Exactly solvable pieces for the spin-1/2 Heisenberg model on the square-kagome lattice with centred triangles, J = (1, 1, 1, 1)

Spins 1/2 sit on the infinite square-kagome lattice with centred triangles. Its 2D cell has ten sites (A1, A2, B1 to B4, C1 to C4), and B3(0,−1) is B3 shifted by (0,−1) cells. Each cell's 24 bonds form four symmetry classes:
class 1, J₁ = 1: A1–B1, A1–B2, A1–B3(0,−1), A1–B4(0,−1), A2–B1(1,0), A2–B2, A2–B3, A2–B4(1,0) (making a connected net)
class 2, J₂ = 1: B1–B2, B1–B4, B2–B3, B3–B4 (making squares)
class 3, J₃ = 1: A1–C1, A1–C2(0,−1), A2–C3(1,0), A2–C4 (spokes, making three-site paths)
class 4, J₄ = 1: B1–C1, B1–C3, B2–C1, B2–C4, B3–C2, B3–C4, B4–C2, B4–C3 (spokes, making octagons)
H = Σ J Sᵢ·Sⱼ counts each bond once, with ħ = 1. Bound the ground-state energy per site, e.

Decimal bounds are rounded outwards (lower ones down, upper ones up). Gaps and percentages come from the printed numbers.

Let cₖ be the mean of ⟨S·S⟩ over class k. The classes have 4/5, 2/5, 2/5 and 4/5 bonds per site, so e = (4/5)c₁ + (2/5)c₂ + (2/5)c₃ + (4/5)c₄. An operator inequality on a small piece, averaged over its symmetry copies, constrains c₁, c₂, c₃ and c₄ in any state. Minimizing e under such constraints gives a lower bound. A piece's sites are numbered as listed, and a sum of spins shares its letter with its quantum number.

Single bonds allow −3/4 ≤ c₁, c₂, c₃, c₄ ≤ 1/4, so e ≥ −9/5, with the optimum c = (−3/4, −3/4, −3/4, −3/4).

Stars.
(a) On the three-arm star {C1, A1, B1, B2}, K = S₂+S₃+S₄ and T = S₁+K give S₁·K = (1/2)T(T+1) − (1/2)K(K+1) − 3/8, with minimum −5/4 at (K, T) = (3/2, 1) (next −3/4 at (1/2, 0), then 1/4 at (1/2, 1)). Its bonds 1–2 (class 3) and 1–3, 1–4 (class 4) give c₃ + 2c₄ ≥ −5/4, which the last optimum's −9/4 violates.
(b) On the six-arm star {A1, B1, B2, C1, B3(0,−1), B4(0,−1), C2(0,−1)}, K = S₂+…+S₇ and T = S₁+K give S₁·K = (1/2)T(T+1) − (1/2)K(K+1) − 3/8, with minimum −2 at (K, T) = (3, 5/2) (next −3/2 at (2, 3/2), then −1 at (1, 1/2)). Its bonds 1–2, 1–3, 1–5, 1–6 (class 1) and 1–4, 1–7 (class 3) give 4c₁ + 2c₃ ≥ −2, which the last optimum's −9/2 violates.
(c) The six-arm star {B1, A1, B2, B4, C1, C3, A2(−1,0)} has the levels of (b). Its bonds 1–2, 1–7 (class 1), 1–3, 1–4 (class 2) and 1–5, 1–6 (class 4) give 2c₁ + 2c₂ + 2c₄ ≥ −2, which the last optimum's −9/2 violates.
By (a), (b) and (c), e = (1/5)(c₃ + 2c₄) + (1/10)(4c₁ + 2c₃) + (1/5)(2c₁ + 2c₂ + 2c₄) ≥ −1/4 − 1/5 − 2/5 = −17/20, now at c = (−1/4, −3/8, −1/2, −3/8).

Simplices.
(d) On the triangle {A1, B1, B2}, T = S₁+S₂+S₃ gives S₁·S₂ + S₁·S₃ + S₂·S₃ = (1/2)T(T+1) − 9/8, with minimum −3/4 at T = 1/2 (next 3/4 at 3/2). Its bonds 1–2, 1–3 (class 1) and 2–3 (class 2) give 2c₁ + c₂ ≥ −3/4, which the last optimum's −7/8 violates.
(e) The triangle {A1, B1, C1} has the levels of (d). Its bonds 1–2 (class 1), 1–3 (class 3) and 2–3 (class 4) give c₁ + c₃ + c₄ ≥ −3/4, which the last optimum's −9/8 violates.
(f) The triangle {B1, B2, C1} has the levels of (d). Its bonds 1–2 (class 2) and 1–3, 2–3 (class 4) give c₂ + 2c₄ ≥ −3/4, which the last optimum's −9/8 violates.
By (d), (e) and (f), e = (1/5)(2c₁ + c₂) + (2/5)(c₁ + c₃ + c₄) + (1/5)(c₂ + 2c₄) ≥ −3/20 − 3/10 − 3/20 = −3/5, now at c = (−1/8, −1/2, −1/2, −1/8).

Complete multipartite pieces gain nothing, as c = (−1/8, −1/2, −1/2, −1/8) still satisfies all 3 inequalities kept for these pieces, which aren't listed here.

Pieces with weighted inner bonds.
(g) On the tetrahedron {C1, A1, B1, B2}, K = S₂+S₃+S₄ and T = S₁+K give 3S₁·K + S₂·S₃ + S₂·S₄ + S₃·S₄ = (3/2)T(T+1) − K(K+1) − 9/4, with minimum −3 at (K, T) = (1/2, 0) and (3/2, 1) (next 0 at (1/2, 1), then 3 at (3/2, 2)). Its bonds 2–3, 2–4 (class 1), 3–4 (class 2), 1–2 (class 3) and 1–3, 1–4 (class 4), counted with their weights, give 2c₁ + c₂ + 3c₃ + 6c₄ ≥ −3, which the last optimum's −3 just meets.
(h) On the 7-site piece {A1, B1, B2, C1, B3(0,−1), B4(0,−1), C2(0,−1)}, K = S₂+S₃+S₄, L = S₅+S₆+S₇, M = K+L and T = S₁+M give 3S₁·M + S₅·S₆ + S₅·S₇ + S₆·S₇ + S₂·S₃ + S₂·S₄ + S₃·S₄ = (3/2)T(T+1) − (3/2)M(M+1) + (1/2)L(L+1) + (1/2)K(K+1) − 27/8, with minimum −9/2 at (K, L, M, T) = (1/2, 1/2, 1, 1/2), (1/2, 3/2, 2, 3/2) and (3/2, 3/2, 3, 5/2) (next −3 at (1/2, 3/2, 1, 1/2) and (3/2, 3/2, 2, 3/2)), up to swapping like groups of sites. Its four class-1, two class-2, two class-3 and four class-4 bonds, counted with their weights, give 12c₁ + 2c₂ + 6c₃ + 4c₄ ≥ −9/2, which the last optimum's −6 violates.
(i) The 7-site piece {B1, A1, B2, C1, B4, C3, A2(−1,0)} has the levels of (h). Its four class-1, two class-2, two class-3 and four class-4 bonds, counted with their weights, give 8c₁ + 6c₂ + 2c₃ + 8c₄ ≥ −9/2, which the last optimum's −6 violates.
By (g), (h) and (i), e = (1/20)(2c₁ + c₂ + 3c₃ + 6c₄) + (1/40)(12c₁ + 2c₂ + 6c₃ + 4c₄) + (1/20)(8c₁ + 6c₂ + 2c₃ + 8c₄) ≥ −3/20 − 9/80 − 9/40 = −39/80, now at c = (−1/128, −5/16, −1/2, −25/128).

Trial states give upper bounds.
Put B2, B4, C1, C2, C3 and C4 down and A1, A2, B1 and B3 up in every cell. Then 4 of 8, 4 of 4, 4 of 4 and 4 of 8 bonds are antiparallel, so c = (0, −1/4, −1/4, 0) and e ≤ −1/5 = −0.2.
On each antiparallel bond, with i up and j down, now apply exp(−2iθ SˣᵢSʸⱼ), and write s = sin θ, u = cos θ. These gates commute, and a partner of spin S shortens a site's mean spin by u^(2S). Summing 2S over a site's partners gives m = 4 (A1, A2, B1, B2, B3, B4) and 2 (C1, C2, C3, C4). With g = uᵐ⁻¹, a gated bond's ⟨S·S⟩ is multiplied by gᵢgⱼ + s(gᵢ + gⱼ), and any other's by u^(2S) for each partner that its ends don't share:
  c₁ = (1/8)u⁴ − (1/8)u⁶ − (1/4)su³
  c₂ = −(1/4)u⁶ − (1/2)su³
  c₃ = −(1/4)u⁴ − (1/4)su − (1/4)su³
  c₄ = (1/8)u² − (1/8)u⁴ − (1/8)su − (1/8)su³
At s = 0.38, c ≈ (−0.06197, −0.30696, −0.34607, −0.06609) and e ≤ −0.3636.
Or isolate the two-arm stars {A1, C1, C2(0,−1)} and {A2, C4, C3(1,0)} and the square {B1, B3, B2, B4}, repeated in every cell. Rotation-averaged ground states make all other bonds vanish. On {A1, C1, C2(0,−1)}, K = S₂+S₃ and T = S₁+K give S₁·K = (1/2)T(T+1) − (1/2)K(K+1) − 3/8, with minimum −1 at (K, T) = (1, 1/2). On {B1, B3, B2, B4}, K = S₁+S₂, L = S₃+S₄ and T = K+L give K·L = (1/2)T(T+1) − (1/2)L(L+1) − (1/2)K(K+1), with minimum −2 at (K, L, T) = (1, 1, 0). So e ≤ (−2 × 1 − 2)/10 = −2/5 = −0.4.

Each row keeps the pieces above it, except in the last column. Gaps run from the exact fractions above to the −2/5 of the product of pieces, relative to its magnitude.
pieces added | inequalities kept for these pieces (the strongest for each left side) | e ≥ | gap | e ≥ from these and single bonds
single bonds | 8 | −1.8000 | 350% | −1.8000
stars | 23 | −0.8500 | 113% | −0.8500
simplices | 4 | −0.6000 | 50% | −0.6000
complete multipartite pieces | 3 | −0.6000 | 50% | −1.2000
pieces with weighted inner bonds | 109 | −0.4875 | 22% | −0.4875
The last column also rests on:
  c₁ + c₂ + c₃ + c₄ ≥ −2, from equal weights on the square {A1, B1, B2, C1} (opposite corners first)
  2c₁ + 2c₄ ≥ −2, from equal weights on the square {A1, C1, B1, B2} (opposite corners first)
  for complete multipartite pieces, e = (2/5)(c₁ + c₂ + c₃ + c₄) + (1/5)(2c₁ + 2c₄) ≥ −4/5 − 2/5 = −6/5
Of the inequalities kept in all rows together, 128 aren't printed above, as no bound in the table needs them.

So −0.4875 ≤ e ≤ −0.4000. The product of pieces, with c = (0, −1/2, −1/2, 0), leaves slack 1 in (g), 1/2 in (h) and 1/2 in (i). Multiplied by 1/20, 1/40 and 1/20, that is 57%, 14% and 29% of the gap of 7/80. With e ≤ −2/5, single bonds and the lettered inequalities force c₁ ≥ −0.438; −0.500 ≤ c₄ ≤ 0.188.

Varying J₃ alone also uses:
  2c₃ ≥ −1, from equal weights on the two-arm star {A1, C1, C2(0,−1)}
  4c₁ + 2c₃ + 4c₄ ≥ −5/2, from weights 2 (1–2, 1–3, 1–4, 1–5) and 1 (2–3, 4–5) on the bow tie {B1, A1, C1, C3, A2(−1,0)}
The bound is then a broken line:
J₃ | optimal c | e ≥
0 to 2/3 | (−17/48, 1/6, 1/4, −19/48) | −8/15 + (1/10)J₃
2/3 to 1 | (−23/128, 1/32, −5/32, −47/128) | −17/40 − (1/16)J₃
1 to 2 | (−1/128, −5/16, −1/2, −25/128) | −23/80 − (1/5)J₃